Two-sided bounds on the four lowest ³Pᵉ levels of the two-electron ion with Z = 1.5

Two electrons move in continuous space around a fixed nucleus of charge 1.5. In atomic units,
H = p₁²/2 + p₂²/2 − 1.5/r₁ − 1.5/r₂ + 1/r₁₂.
The ³Pᵉ sector has L = 1, even parity and antisymmetry in the positions of 1 and 2. It has no s orbitals, so its continuum starts at E∞ = −0.28125, the 2p energy of the one-electron ion. Enclose its lowest levels E₁ ≤ E₂ ≤ E₃ ≤ E₄, relative to the binding energies Bₖ = E∞ − Eₖ.

Bounds and the final ranges are rounded outwards (lower ends down, upper ends up). Gaps, shortfalls and percentages in the text come from the printed numbers, unless stated otherwise.

Dropping the repulsion. Removing the positive term 1/r₁₂ lowers every level and leaves the hydrogenic energies −1.125/n₁² − 1.125/n₂², of which those with both particles above 2p lie in the continuum. So E₁ ≥ −0.562500 (2p²), E₂ ≥ −0.406250 (2p3p), E₃ ≥ −0.351563 (2p4p), E₄ ≥ −0.326250 (2p5p) and E₅ ≥ −0.312500 (2p6p). These products are antisymmetrized and coupled to L = 1. The radial functions begin 2p ∝ r exp(−0.75r), 3p ∝ r(1 − 0.25r) exp(−0.5r), 4p ∝ r(1 − 0.375r + 0.0281r²) exp(−0.375r) and 5p ∝ r(1 − 0.45r + 0.054r² − 0.0018r³) exp(−0.3r).

Bazley's projection. Part of the repulsion can be put back: summed over the lowest j of these states, Cauchy–Schwarz gives 1/r₁₂ ≥ Σ |m⟩(D⁻¹)ₘₙ⟨n| with Dₘₙ = ⟨m|r₁₂|n⟩. For 2p², 2p3p, 2p4p and 2p5p,
D ≈ [4.81, −1.29, −0.501, −0.292; −1.29, 8.98, −2.37, −0.948; −0.501, −2.37, 15.8, −4.14; −0.292, −0.948, −4.14, 24.6],
D⁻¹ ≈ [0.219, 0.0359, 0.0140, 0.00634; 0.0359, 0.123, 0.0219, 0.00887; 0.0140, 0.0219, 0.0704, 0.0129; 0.00634, 0.00887, 0.0129, 0.0432],
whose diagonal keeps 89%, 85%, 84% and 79% of their mean repulsions 0.246, 0.145, 0.0838 and 0.0549. Adding such a matrix, unrounded, to the j energies and diagonalizing gives the bounds below, for some of the j tried. States left out keep their energies, and are named in brackets where they set a bound.
j | up to | E₁ ≥ | E₂ ≥ | E₃ ≥ | E₄ ≥ | E₅ ≥
1 | 2p² | −0.406250 (2p3p) | −0.354708 | −0.351563 (2p4p) | −0.326250 (2p5p) | −0.312500 (2p6p)
2 | 2p3p | −0.360226 | −0.351563 (2p4p) | −0.326250 (2p5p) | −0.312500 (2p6p) | −0.304210 (2p7p)
4 | 2p5p | −0.360182 | −0.312500 (2p6p) | −0.304210 (2p7p) | −0.301463 | −0.298829 (2p8p)
5 | 2p6p | −0.360164 | −0.304210 (2p7p) | −0.301467 | −0.298829 (2p8p) | −0.295139 (2p9p)
6 | 2p7p | −0.360153 | −0.301467 | −0.298829 (2p8p) | −0.295139 (2p9p) | −0.292500 (2p10p)
11 | 2p12p | −0.360129 | −0.301467 | −0.291338 | −0.287907 (2p13p) | −0.287334
12 | 2p13p | −0.360127 | −0.301467 | −0.291338 | −0.287334 | −0.286990 (2p14p)
13 | 2p14p | −0.360126 | −0.301467 | −0.291338 | −0.287334 | −0.286250 (2p15p)
14 | 2p15p | −0.360124 | −0.301467 | −0.291338 | −0.287334 | −0.285645 (2p16p)
15 | 2p16p | −0.360123 | −0.301467 | −0.291338 | −0.287334 | −0.285325
16 | 2p17p | −0.360122 | −0.301467 | −0.291338 | −0.287334 | −0.285325

Temple and Lehmann. Take the bound on E₅, rounded down, as ρ = −0.28533. No level lies between E₄ and ρ, so (H − E₄)(H + 0.28533) ≥ 0. Any ψ with ⟨H⟩ < −0.28533 and variance σ² then gives E₄ ≥ ⟨H⟩ − σ²/(−0.28533 − ⟨H⟩). Temple's bound uses the fourth Rayleigh–Ritz function, and Lehmann's the function that maximizes the right-hand side, among
ψ = AP(Ω) exp(−0.75r₁ − 0.1r₂) + AP(Ω − 2) exp(−0.87r₁ − 0.87r₂) − (1 ↔ 2),
where wⱼ = xⱼ + iyⱼ, A = w₁z₂ − z₁w₂, and each P(n) is any polynomial of degree n in r₁, r₂, r₁₂ (absent for n < 0). For φ = A exp(−0.75r₁ − 0.1r₂), with θᵢ the angle at particle i,
Hφ/φ ≈ −0.28625 − 1.3/r₂ + 1/r₁₂,
[H, r₁₂]φ/φ ≈ −4/r₁₂ + 0.75 cos θ₁ + 0.1 cos θ₂,
so a factor 1 + 0.25r₁₂ cancels φ's pole at r₁₂ = 0. The table gives the Ritz upper bound, that function's variance, the two lower bounds, and the gap from Lehmann to Ritz.
Ω | terms | Ritz | σ² | Temple | Lehmann | gap/B₄ | seconds
1 | 4 | −0.0776 | 0.0325 | – | – | – | 0.03
2 | 11 | −0.2280 | 0.0356 | – | – | – | 0.08
3 | 23 | −0.28692 | 4.11e-5 | −0.313 | −0.2882 | 0.22 | 0.1
4 | 42 | −0.28715 | 1.38e-5 | −0.2948 | −0.28750 | 0.059 | 0.2
5 | 69 | −0.287188 | 2.31e-6 | −0.2885 | −0.287263 | 0.013 | 0.6
7 | 154 | −0.2871924 | 3.88e-8 | −0.287214 | −0.2871954 | 5.0e-4 | 3
9 | 290 | −0.287192482 | 6.90e-10 | −0.28719286 | −0.287192567 | 1.4e-5 | 9
Up to Ω = 2 the Ritz value exceeds −0.28533, so no lower bound is given. Interval arithmetic certifies −0.287192567 ≤ E₄ ≤ −0.287192482, and the upper bound gives the scale B₄ ≈ 0.005942.

A certificate of 11 terms:
ψ = (r₂ − 0.207r₁₂ − 0.242r₂² + 0.000187r₁r₂ + 0.0125r₂³ + 0.000596r₂²r₁₂ − 0.000171r₂⁴ − 0.00000509r₂²r₁₂²) A exp(−0.75r₁ − 0.1r₂) + (57.2 + 3.34r₂² + 9.34r₂r₁₂) A exp(−0.87r₁ − 0.87r₂) − (1 ↔ 2)
has ⟨H⟩ ≈ −0.286519 and σ² ≈ 1.20e-6. Subtracting 1.20e-6/0.001189 gives E₄ ≥ −0.28753, which is 0.057 B₄ short of the upper bound. Refitting without each term in turn, with unrounded coefficients, multiplies the shortfall by 1.1, 1.2, 1.7, 1.0, 2.7, 1.3, 4.7, 1.3, 1.2, 1.0, 1.3. With so few terms the bound is still weaker than Bazley's −0.287334.

Uncertified moments of three trial functions for E₄, where a cusp is the mean logarithmic slope of ψ/A at contact:
function | Ritz, Ω = 3 | Lehmann, Ω = 3 | Ritz, Ω = 9
⟨r₁⟩ = ⟨r₂⟩ | 37.90 | 38.60 | 32.44
⟨r₁₂⟩ | 72.57 | 73.95 | 61.69
⟨1/r₁₂⟩ | 0.01745 | 0.01463 | 0.02176
cusp in r₁ (Kato's value: −0.75) | −0.7496 | −0.7499 | −0.7500
cusp in r₁₂ (Kato's value: 0.25) | 0.348 | 0.261 | 0.247

Level 3. The lower bound on E₄, rounded down, now serves as ρ = −0.2872, with
ψ = AP(Ω) exp(−0.75r₁ − 0.21r₂) + AP(Ω − 2) exp(−0.87r₁ − 0.87r₂) − (1 ↔ 2). Its first term has Hφ/φ ≈ −0.3033 − 1.08/r₂ + 1/r₁₂.
Ω | terms | Ritz | σ² | Temple | Lehmann | gap/B₃ | seconds
1 | 4 | −0.1199 | 0.0218 | – | – | – | 0.02
2 | 11 | −0.28801 | 5.97e-4 | −1.03 | −0.303 | 1.5 | 0.04
3 | 23 | −0.29060 | 5.39e-5 | −0.307 | −0.2951 | 0.46 | 0.08
4 | 42 | −0.29098 | 9.92e-6 | −0.2937 | −0.29133 | 0.036 | 0.2
5 | 69 | −0.291026 | 1.15e-6 | −0.29133 | −0.291046 | 0.0020 | 0.4
7 | 154 | −0.29103085 | 9.98e-9 | −0.2910335 | −0.29103106 | 2.1e-5 | 2
9 | 290 | −0.291030877 | 1.81e-10 | −0.291030925 | −0.291030898 | 2.1e-6 | 7
Up to Ω = 1 the Ritz value exceeds −0.2872, so no lower bound is given. So −0.291030898 ≤ E₃ ≤ −0.291030877, and the upper bound gives the scale B₃ ≈ 0.009781.

A certificate of 10 terms:
ψ = (1 − 0.24r₂ + 0.02r₂² − 0.0025r₂r₁₂ − 0.0011r₂³ + 0.00012r₂²r₁₂ + 0.000028r₂⁴) A exp(−0.75r₁ − 0.21r₂) + (−0.11r₂² − 0.14r₁r₂ + 0.21r₂r₁₂) A exp(−0.87r₁ − 0.87r₂) − (1 ↔ 2)
has ⟨H⟩ ≈ −0.29098 and σ² ≈ 6.50e-6. Subtracting 6.50e-6/0.00378 gives E₃ ≥ −0.2927, which is 0.17 B₃ short of the upper bound. Refitted without each term in turn, the shortfall grows by factors of 3.0, 3.1, 2.4, 2.4, 2.4, 2.1, 3.9, 1.3, 2.3, 3.0. With so few terms the bound is still weaker than Bazley's −0.291338.

What mattered for E₃. With the space at Ω = 5 restricted in one way at a time, the unrounded bounds lie this far from the unrounded Ritz value at Ω = 9, in units of B₃:
restriction | terms | Ritz above | Lehmann below
full space | 69 | 4.7e-4 | 0.0015
without exp(−0.87r₁ − 0.87r₂) | 56 | 0.0015 | 0.080
no r₁₂ in P | 27 | 0.020 | 0.22
even powers of r₁₂ in P | 42 | 0.0017 | 0.15
P linear in r₁₂ | 46 | 4.8e-4 | 0.0037
P quadratic in r₁₂ | 58 | 4.7e-4 | 0.0016
exact cusps for each exponential | 44 | 0.0056 | 0.14

Level 2. The lower bound on E₃, rounded down, now serves as ρ = −0.29104, with
ψ = AP(Ω) exp(−0.75r₁ − 0.28r₂) + AP(Ω − 2) exp(−0.87r₁ − 0.87r₂) − (1 ↔ 2). Its first term has Hφ/φ ≈ −0.32045 − 0.94/r₂ + 1/r₁₂.
Ω | terms | Ritz | σ² | Temple | Lehmann | gap/B₂ | seconds
1 | 4 | −0.2978 | 9.11e-4 | −0.44 | −0.350 | 2.7 | 0.02
2 | 11 | −0.3003 | 8.35e-5 | −0.3094 | −0.3057 | 0.28 | 0.03
3 | 23 | −0.30055 | 1.16e-5 | −0.3018 | −0.30114 | 0.031 | 0.07
4 | 42 | −0.3005723 | 5.503e-7 | −0.300631 | −0.300609 | 0.0019 | 0.2
5 | 69 | −0.30057299 | 4.12e-8 | −0.3005774 | −0.3005755 | 1.3e-4 | 0.4
7 | 154 | −0.300573025 | 1.61e-9 | −0.30057320 | −0.30057314 | 6.0e-6 | 2
9 | 290 | −0.300573026 | 2.16e-10 | −0.300573049 | −0.300573040 | 7.2e-7 | 7
So −0.300573040 ≤ E₂ ≤ −0.300573026, and the upper bound gives the scale B₂ ≈ 0.01932.

A certificate of 9 terms:
ψ = (1 − 0.02r₂² − 0.0086r₂r₁₂ + 0.0045r₁r₁₂ − 0.0003r₁r₁₂² − 0.000043r₂⁴) A exp(−0.75r₁ − 0.28r₂) + (3.3 − 0.22r₁r₂ + 0.73r₂r₁₂) A exp(−0.87r₁ − 0.87r₂) − (1 ↔ 2)
has ⟨H⟩ ≈ −0.30044 and σ² ≈ 1.33e-5. Subtracting 1.33e-5/0.0094 gives E₂ ≥ −0.3019, which is 0.069 B₂ short of the upper bound. Refitted without each term in turn, the shortfall grows by factors of 2.6, 1.9, 2.9, 1.2, 1.2, 1.5, 3.1, 1.6, 5.1. With so few terms the bound is still weaker than Bazley's −0.301467.

Where the slack in E₂ is. By quadrature, each range of the larger distance holds these shares of the Ritz function's probability and variance:
max(r₁, r₂) | probability at Ω = 5 | σ² at Ω = 2 | σ² at Ω = 5
below 1 | < 0.1% | 1.9% | 5.0%
1 to 5 | 3.9% | 59.9% | 66.3%
5 to 20 | 60.0% | 30.6% | 24.5%
20 to 50 | 36.1% | 7.6% | 3.7%
above 50 | < 0.1% | < 0.1% | 0.5%

Level 1. The lower bound on E₂, rounded down, now serves as ρ = −0.3006, with
ψ = AP(Ω) exp(−0.75r₁ − 0.59r₂) + AP(Ω − 2) exp(−1.3r₁ − 1.3r₂) − (1 ↔ 2). Its first term has Hφ/φ ≈ −0.4553 − 0.32/r₂ + 1/r₁₂.
Ω | terms | Ritz | σ² | Temple | Lehmann | gap/B₁ | seconds
0 | 1 | −0.338 | 0.00747 | −0.54 | −0.54 | 2.7 | 0.03
1 | 4 | −0.35436 | 1.96e-4 | −0.3581 | −0.3566 | 0.030 | 0.03
2 | 11 | −0.354883 | 3.36e-5 | −0.35551 | −0.35508 | 0.0027 | 0.06
3 | 23 | −0.3549156 | 1.71e-6 | −0.354948 | −0.354935 | 2.6e-4 | 0.1
5 | 69 | −0.354916555 | 3.85e-8 | −0.35491727 | −0.35491697 | 5.6e-6 | 0.8
7 | 154 | −0.3549165620 | 5.48e-10 | −0.354916573 | −0.3549165686 | 9.0e-8 | 3
So −0.3549165686 ≤ E₁ ≤ −0.3549165620, and the upper bound gives the scale B₁ ≈ 0.07367.

A certificate of 8 terms:
ψ = (1 + 0.2r₂ − 0.26r₁ + 0.17r₁₂ − 0.012r₂r₁₂ + 0.025r₁r₁₂ + 0.0019r₂³ − 0.00088r₁r₂²) A exp(−0.75r₁ − 0.59r₂) − (1 ↔ 2)
has ⟨H⟩ ≈ −0.354864 and σ² ≈ 1.14e-5. Subtracting 1.14e-5/0.054264 gives E₁ ≥ −0.35508, which is 0.0022 B₁ short of the upper bound. Refitted without each term in turn, the shortfall grows by factors of 110, 6.3, 14, 33, 1.9, 4.5, 2.6, 1.4.

Lehmann's bound on E₁ at Ω = 5, with other proved values of ρ, each rounded down, and its shortfall from the upper bound −0.3549165620:
level that ρ bounds, and how | ρ | E₁ ≥ | shortfall/B₁
E₂, Bazley, j = 1 | −0.354708 | −0.35504 | 0.0017
E₂, Bazley, j = 16 | −0.3015 | −0.35491699 | 5.8e-6
E₂, as above | −0.3006 | −0.35491697 | 5.5e-6
Lehmann's method can also skip a level. Bazley gives E₃ ≥ −0.2914, and if (H − E)(H + 0.2914) is negative on a two-dimensional space, then two levels lie in between, so E₁ > E. At Ω = 5 that gives E₁ ≥ −0.35491692, and cuts the shortfall from 5.5e-6 to 4.9e-6 B₁.

Bazley's slack. At j = 16, with an eigenvector of about 0.910 2p² − 0.411 2p3p − 0.047 2p4p − 0.025 2p5p + …, the bound E₁ ≥ −0.360122 falls short of the best upper bound by 0.071 B₁. By the unrounded bounds, adding the single state 3p² recovers 0.026% of the shortfall, 3d² 20%, 3p4p 0.051%, 3d4d 4.2%, 4p² 0.0092% and 4d² 0.24%. These gains needn't add, and these states together recover 28%.

What follows. Far out, the outer electron feels −0.5/r, so B = 0.125/ν² defines an effective quantum number ν. One unit of energy is about 27.211 eV, and the approximate values come from the lower ends. The last 3 columns show how far each lower bound falls short of the best upper one, divided by that level's scale.
k | Bₖ | ≈ Bₖ in eV | ν | no repulsion | Bazley | Lehmann
1 | 0.0736665620 to 0.0736665686 | 2.00 | 1.302 to 1.303 | 2.8 | 0.071 | 9.0e-8
2 | 0.019323026 to 0.019323040 | 0.526 | 2.543 to 2.544 | 5.5 | 0.046 | 7.2e-7
3 | 0.009780877 to 0.009780898 | 0.266 | 3.574 to 3.575 | 6.2 | 0.031 | 2.1e-6
4 | 0.005942482 to 0.005942567 | 0.162 | 4.586 to 4.587 | 6.6 | 0.024 | 1.4e-5